Handy–Bessis bounds for a superconducting island with Josephson energy −6 cos φ + 3 cos 2φ − 3 cos 3φ + 0.4 cos 4φ

A superconducting island has H = 4n² + V in units of its charging energy e²/2C, with V = −6 cos φ + 3 cos 2φ − 3 cos 3φ + 0.4 cos 4φ. The phase φ has period 2π, and n = −i d/dφ counts Cooper pairs, with no cut-off. V has a local minimum of −5.60 at φ = 0; local minima of −2.99 at φ ≈ ±1.79; local maxima of −1.64 at φ ≈ ±1.14; a local maximum of 12.4 at φ = π. Bound the lowest level, E₀.

Bounds, including derived ones, are rounded outwards (lower ones down, upper ones up). Widths come from the printed numbers.

The lowest state has no node, so cₜ = ∫ψ cos tφ dφ are the moments of a positive measure. For a test function h, (H − E)h = R with
  R = −4h″ + (−6 cos φ + 3 cos 2φ − 3 cos 3φ + 0.4 cos 4φ − E)h.
At E = E₀, ∫Rψ dφ = 0. Taking h = cos tφ gives
  0.2cₜ₊₄ − 1.5cₜ₊₃ + 1.5cₜ₊₂ − 3cₜ₊₁ + [4t² − E]cₜ − 3cₜ₋₁ + 1.5cₜ₋₂ − 1.5cₜ₋₃ + 0.2cₜ₋₄ = 0
With c₀ = 1, in terms of E, c₁, c₂ and c₃,
  c₄ = 2.5E + 15c₁ − 7.5c₂ + 7.5c₃
  c₅ = 15 + 18.75E + 85c₁ + 5Ec₁ − 33.75c₂ + 47.75c₃
  c₆ = 105 + 121.875E + 547.5c₁ + 37.5Ec₁ − 277.875c₂ + 5Ec₂ + 316.875c₃
  c₇ = (10920 + 12975E + 58964c₁ + 3900Ec₁ − 30855c₂ + 600Ec₂ + 31215c₃ + 80Ec₃)/16
  c₈ = (145768 + 148775E + 400E² + 640500c₁ + 54300Ec₁ − 335775c₂ + 6600Ec₂ + 338775c₃ + 2400Ec₃)/32

Their Toeplitz matrix must be positive. Where that fails, some h has R > 0, which the integral above forbids at E₀. At E = −2.44,
  h = 100 + 73 cos φ + 2.6 cos 2φ + 5 cos 3φ + cos 4φ
  h″ = −73 cos φ − 10.4 cos 2φ − 45 cos 3φ − 16 cos 4φ
  R = 21.6 − 25.08 cos φ + 6.464 cos 2φ + 5.5 cos 3φ − 14.16 cos 4φ + 15.2 cos 5φ − 5.48 cos 6φ − 0.5 cos 7φ + 0.2 cos 8φ
R is positive, with minimum 2.4 at φ ≈ ±1.75. As h > 0 too, the local energy E + R/h exceeds E, and E₀ > −2.44 (Barta).
At E = −2.26,
  h = −83 − 67 cos φ − 3 cos 2φ − 4 cos 3φ − cos 4φ
  h″ = 67 cos φ + 12 cos 2φ + 36 cos 3φ + 16 cos 4φ
  R = 14.72 − 13.72 cos φ + 7.62 cos 2φ − 5.94 cos 3φ + 8.54 cos 4φ − 11.9 cos 5φ + 3.9 cos 6φ + 0.7 cos 7φ − 0.2 cos 8φ
R is positive, with minimum 0.66 at φ ≈ ±1.26. Here h < 0, so the local energy E + R/h is below E, and E₀ < −2.26.
The table has the best bounds found as more moments are used, each with an exactly checked h. Diagonalization guides the search for E. The interval's width is relative to the first excitation energy, E₁ − E₀ ≈ 4.63.

moments up to | largest parity block | E₀ | width | seconds
harmonic 4 | 3 | [−5.7, 12.5] | 3.9 | 0.03
harmonic 6 | 4 | [−4.0, −0.7] | 0.71 | 0.03
harmonic 8 | 5 | [−2.42, −2.28] | 0.030 | 0.03
harmonic 10 | 6 | [−2.352, −2.341] | 0.0024 | 0.03
harmonic 12 | 7 | [−2.34693, −2.34617] | 1.6×10⁻⁴ | 0.04
harmonic 14 | 8 | [−2.346575, −2.346527] | 1.0×10⁻⁵ | 0.05
harmonic 16 | 9 | [−2.34655087, −2.34655064] | 5.0×10⁻⁸ | 0.09

Perturbation theory about the free island multiplies its lowest state by 1 + h₁ + h₂ + …, with
  h₁ = (720 cos φ − 90 cos 2φ + 40 cos 3φ − 3 cos 4φ)/480
Its partial sums, of the terms as rounded, compare with the best bounds on E₀ as follows.

order | energy term | sum | (sum − nearer bound)/(E₁ − E₀)
0 and 1 | 0 | 0 | 0.51
2 | −1963/400 ≈ −4.908 | −4.908 | −0.55
3 | 3311/1024 ≈ 3.233 | −1.675 | 0.15
4 | ≈ 2.557 | 0.882 | 0.70
5 | ≈ −7.663 | −6.781 | −0.96
6 | ≈ 1.025 | −5.756 | −0.74

Let E* be the lowest level for V = −6 cos φ + 1.5 cos 2φ − 3 cos 3φ + 0.4 cos 4φ. With test functions h,
  R = −4h″ + (−6 cos φ + 1.5 cos 2φ − 3 cos 3φ + 0.4 cos 4φ − E)h
  0.2cₜ₊₄ − 1.5cₜ₊₃ + 0.75cₜ₊₂ − 3cₜ₊₁ + [4t² − E]cₜ − 3cₜ₋₁ + 0.75cₜ₋₂ − 1.5cₜ₋₃ + 0.2cₜ₋₄ = 0
  c₄ = 2.5E + 15c₁ − 3.75c₂ + 7.5c₃
  c₅ = 15 + 18.75E + 88.75c₁ + 5Ec₁ − 5.625c₂ + 51.5c₃
  c₆ = 108.75 + 131.25E + 631.875c₁ + 37.5Ec₁ − 109.125c₂ + 5Ec₂ + 373.125c₃
At E = −2.74,
  h = 64 + 56 cos φ + 9 cos 2φ + 4.3 cos 3φ + cos 4φ
  h″ = −56 cos φ − 36 cos 2φ − 38.7 cos 3φ − 16 cos 4φ
  R = 7.86 − 2.475 cos φ + 2.31 cos 2φ − 2.218 cos 3φ + 2.19 cos 4φ − 2.075 cos 5φ − 3.9 cos 6φ − 0.64 cos 7φ + 0.2 cos 8φ
R is positive, with minimum 1.2 at φ ≈ ±1.05. Also h > 0, so E* > −2.74.
At E = −2.58,
  h = −60.3 − 55 cos φ − 9 cos 2φ − 4 cos 3φ − cos 4φ
  h″ = 55 cos φ + 36 cos 2φ + 36 cos 3φ + 16 cos 4φ
  R = 8.476 − 3.15 cos φ − 0.72 cos 2φ + 4.33 cos 3φ − 2.95 cos 4φ + 2.5 cos 5φ + 3.45 cos 6φ + 0.7 cos 7φ − 0.2 cos 8φ
R is positive, with minimum 0.67 at φ ≈ ±0.552. Here h < 0, so the local energy E + R/h is below E, and E* < −2.58.
Moments up to harmonic 16 put E* in [−2.66351487, −2.66351452], and E* − E₀ in [−0.31696423, −0.31696365].